Extinction rate of a population with infection, one-way infection, pair annihilation and erosion

Each site of an infinite chain is empty (0) or holds a particle (1). Strings of adjacent sites change as follows:
1 → 0 at rate 1
10 → 11 and 01 → 11 at rate 1.5 each
10 → 11 at rate 1
11 → 00 at rate 1
10 → 00 and 01 → 00 at rate 1 each
Bound the gap α above the empty state: the supremum of the rates at which the mean particle number decays exponentially from every finite start.

Bounds are rounded outwards (lower ones down, upper ones up). The percentage width comes from the printed bounds.

Let [w] count the occurrences of a pattern w, with * for any site, and let a prime denote the expected rate of change. Empty sites can be eliminated, as in [10] = [1] − [11]. Then
[1]′ = [1] − 4[11]
[11]′ = 4[1] − 9[11] + 4[1*1] − 4[111]
[1*1]′ = 4[11] − 6[1*1] − 4[111] + 4[1**1] − 1.5[1*11] − 2.5[11*1]
[111]′ = 4[11] + 4[1*1] − 15[111] + 2.5[1*11] + 1.5[11*1] − 4[1111]

Lower bounds. These equations need not close. It is enough to find a combination F, at least a multiple of the particle number, with F′ ≤ −γF in every finite configuration; then α ≥ γ.
- F = [1] has F′ = [1] − 4[11]. On the configurations 1, 11, 101, 111, 1001, 1011, 1101, 1111, −F′/F is −1.00, 1.00, −1.00, 1.67, −1.00, 0.33, 0.33, 2.00. In general −F′ + F = 4[11] ≥ 0, which does not show decay.
- F = 2[1] − [11] = [1] + [01] has F′ = −2[1] + [11] − 4[1*1] + 4[111]. On the configurations 1, 11, 101, 111, 1001, 1011, 1101, 1111, −F′/F is 1.00, 1.00, 2.00, 1.00, 1.00, 1.80, 1.80, 1.00. In general −F′ − F = 4[101] ≥ 0, so α ≥ 1.
- F = 50[1] − 26[11] − 12[1*1] + 11[111] = 23[1] + 15[01] + 12[001] + [011] has F′ = −54[1] + 30[11] + 12[1*1] − 13[111] − 48[1**1] + 45.5[1*11] + 46.5[11*1] − 44[1111]. On the configurations 1, 11, 101, 111, 1001, 1011, 1101, 1111, −F′/F is 1.08, 1.05, 1.09, 1.06, 1.56, 1.09, 1.08, 1.07. In general −F′ − 1.05F = 0.15[1] + 1.95[101] + 0.7[111] + 1.35[0010] + 48[1001] + 1.15[1011] + 1.5[1101] ≥ 0, so α ≥ 1.05.

Upper bounds. Ending the process once its particles span more than 3 sites only speeds the decay. The shapes 1, 11, 101, 111 then have the generator G = [[−7,4,0,0], [4,−9,0,4], [6,0,−14,4], [2,4,1,−11]]. The vector f = (21, 24, 17, 18) has −Gf = (51, 60, 40, 43) ≤ 2.50f, so α ≤ 2.50. Widths 2, 4, 6, 9, 12 with f optimized give 3.88, 1.83, 1.34, 1.153, 1.112 (the last in 5 s).

An F with F′ ≥ −γF likewise gives α ≤ γ. Linear programs over the patterns up to each length, verified in integers, give:
length | α ≥ | α ≤ | seconds
1 | fails (≈ −1.0) | 3.00 | 0.2
2 | 1.00 | 1.88 | 0.2
3 | 1.065 | 1.45 | 0.2
4 | 1.089 | 1.29 | 0.2
5 | 1.095 | 1.21 | 0.3
6 | 1.097 | 1.159 | 0.5
8 | 1.098 | 1.120 | 6

So 1.098 ≤ α ≤ 1.112, a width of 1.3% of the upper bound. Of the lengths tried, 2 is the first to prove exponential extinction.